Josephson array at offset charge 2/5 on the stacked kagome lattice: moment bootstrap

On the infinite stacked kagome lattice (kagome layers directly above one another), each site has a phase θ and an integer charge n = −i∂/∂θ. A site has 4 in-plane bonds and 2 interlayer bonds. With ν = n − 2/5 and θ_ij = θ_i − θ_j,
H = ½ Σ ν_i² − ¼ Σ_in-plane cos θ_ij − (1/8) Σ_interlayer cos θ_ij.
Bound the ground-state energy per site, e.

Bounds and proved ranges are rounded outwards (lower ends down, upper ends up). Gaps come from the rounded bounds.

A first lower bound is an uncertainty relation. Let C + iS = ¼ Σ_in-plane exp i(θ − θ_j) + (1/8) Σ_interlayer exp i(θ − θ_j) around a site, so that C² + S² ≤ 25/16. For A = ν − i(1/2)S, A†A ≥ 0 reads ν² ≥ ½C − ¼S². A site's energy is at least ½ν² − ½C ≥ (1/8)C² − ¼C − 25/128, so e ≥ −41/128. Using instead ν² ≥ 0.16 and C ≤ 5/4 gives −0.545.

Trial states give the upper bounds −0.1293 from a mean-field product with ⟨n⟩ = 0.40 and |⟨exp iθ⟩| = 0.72; −0.1345 from a product of clusters of 3 sites.

The bootstrap works with the moments of a large periodic lattice's ground state, which stays a ground state when averaged over the space group, complex conjugation and the global phase. Let 1 be a neighbour of site 0 across an in-plane bond and 2 be a neighbour across an interlayer bond, with a prime for another such neighbour, and average over the choices. Products are Weyl-ordered. Then
e = ½⟨ν²⟩ − ½⟨cos(θ₀ − θ₁)⟩ − (1/8)⟨cos(θ₀ − θ₂)⟩.
Minimizing this under constraints that the ground state obeys gives a lower bound. For any operators O, the matrix ⟨O†O′⟩ is positive (positivity), and ⟨[H, O]⟩ = 0 (stationarity). As no O can lower the energy, the matrix G(O, O′) = ½⟨O†[H, O′] + O′†[H, O]⟩ is positive too (stability). For example,
⟨[H, ν₀ exp i(θ₀ − θ₁)]⟩ = −1/8 − (3/8)⟨cos(θ₁ − θ₁′)⟩ − (1/8)⟨cos(θ₁ − θ₂)⟩ − ⟨ν₀ν₁ cos(θ₀ − θ₁)⟩ + ⟨ν₀² cos(θ₀ − θ₁)⟩ + (1/8)⟨cos(2θ₀ − 2θ₁)⟩ + (3/8)⟨cos(2θ₀ − θ₁ − θ₁′)⟩ + (1/8)⟨cos(2θ₀ − θ₁ − θ₂)⟩ = 0
⟨[H, ν₀ exp i(θ₀ − θ₂)]⟩ = −1/16 − ½⟨cos(θ₁ − θ₂)⟩ − (1/16)⟨cos(θ₂ − θ₂′)⟩ − ⟨ν₀ν₂ cos(θ₀ − θ₂)⟩ + ⟨ν₀² cos(θ₀ − θ₂)⟩ + (1/16)⟨cos(2θ₀ − 2θ₂)⟩ + ½⟨cos(2θ₀ − θ₁ − θ₂)⟩ + (1/16)⟨cos(2θ₀ − θ₂ − θ₂′)⟩ = 0
G(exp(iθ), exp(iθ)) = 1/2 + ⟨ν⟩
G(exp(−iθ), exp(−iθ)) = 1/2 − ⟨ν⟩
G(exp i(θ₀ − θ₁), exp i(θ₀ − θ₁)) = 1

The first rung is positivity for the operators 1, ν₀, and ν_j and exp ±iθ_0j for the 6 neighbours j of site 0. Later rungs add stationarity and stability, which grow with the moments in use, and these groups of operators (not counting any that the first rung has):
phases (25 operators): exp iθ within two steps
two-step (66 operators): exp iθ_ik for two-step paths ijk that contain site 0
doubles (12 operators): exp 2iθ_ij on bonds at site 0
kicks (76 operators): exp iθ_i times 1, ν_i, ν_j or exp iθ_ij, and adjoints, on the same bonds
currents (24 operators): ν_i exp ±iθ_ij there
integers: ⟨O†N(N − 1)O′⟩ is positive for phase factors O, as N = n₀ or n₀ + n_j is a whole number
Each dual certificate is checked in interval arithmetic. Its residual is controlled by a priori bounds from ⟨ν²⟩ ≤ 1.5, which holds because e is at most the energy of n = 0.

Each row keeps the earlier constraints. Where there was a choice, the first column shows the gap that each candidate would leave, and the best was taken. Gaps to −0.1345 are relative to the best trial state's gain over the state n = 0, which is 0.08 + 0.1345 = 0.2145.
gap if added | added | moments | largest matrix | e ≥ | gap | seconds (other candidates excluded)
– | first rung | 29 | 20 | −0.2463 | 52% | 0.02
phases 52%, two-step 41%, doubles 35%, kicks 27%, currents 28%, integers 52%, stationarity 52%, stability 52% | kicks | 112 | 38 | −0.1929 | 27% | 0.08
phases 27%, two-step 26%, doubles 27%, currents 27%, integers 27%, stationarity 27%, stability 27% | two-step | 286 | 86 | −0.1913 | 26% | 0.3
phases 26%, doubles 26%, currents 22%, integers 26%, stationarity 26%, stability 26% | currents | 387 | 110 | −0.1815 | 22% | 0.6
phases 22%, doubles 20%, integers 17%, stationarity 21%, stability 22% | integers | 1097 | 110 | −0.1716 | 17% | 2
phases 17%, doubles 16%, stationarity 17%, stability 17% | doubles | 1166 | 122 | −0.1698 | 16% | 2
phases 16%, stationarity 16%, stability 16% | stationarity | 1166 | 122 | −0.1690 | 16% | 2
phases 16%, stability 16% | phases | 1166 | 122 | −0.1690 | 16% | 2
– | stability | 1318 | 122 | −0.1690 | 16% | 4
The last rung has 72 stationarity equations. Its gap is 25% without currents, 22% without two-step, 20% without integers, 17% without doubles and still 16% without any one of stationarity, kicks, phases or stability.

Some optimal moments of the first and last rungs follow. They are uncertified, and quantities at an optimum use their unrounded values. Extremizing a moment on the last rung, with the energy held below the best trial state's, proves a range for it. A dash marks a first-rung moment that isn't in e.
moment | first rung | last rung | proved range
⟨ν⟩ | – | −0.01 | −0.17 to 0.19
⟨ν²⟩ | 0.25 | 0.39 | 0.30 to 0.54
⟨cos(θ₀ − θ₁)⟩ | 0.59 | 0.59 | 0.45 to 0.65
⟨cos(θ₀ − θ₂)⟩ | 0.60 | 0.57 | 0.21 to 0.65
⟨ν₀ν₁⟩ | – | −0.06 | −0.15 to 0.06
⟨cos(2θ₀ − 2θ₁)⟩ | – | 0.12 | 0.01 to 0.18
The mean charge ⟨n⟩ = ⟨ν⟩ + 2/5 is strictly between 0 and 1, which excludes a Mott insulator of integer filling. In all, −0.1690 ≤ e ≤ −0.1345. Fitted to the last rung's moments, the operator A ≈ ν₀ + 0.014 − 0.27i Σ_in-plane sin θ_0j − 0.21i Σ_interlayer sin θ_0j + 0.078i Σ_in-plane sin 2θ_0j + 0.082i Σ_interlayer sin 2θ_0j has ⟨A†A⟩ = 0.0054 before rounding, against 0.39 for its first term alone, so its square is a nearly tight constraint.

With kicks, two-step, currents, integers and doubles added, at other Josephson couplings:
factor | e ≥ | trial state's e | ⟨ν⟩
1/4 | 0.0593 | 0.0689 | −0.37 to 0.06
1/2 | −0.006 | 0.016 | −0.30 to 0.20
2 | −0.572 | −0.532 | −0.29 to 0.29
4 | −1.505 | −1.442 | −0.36 to 0.36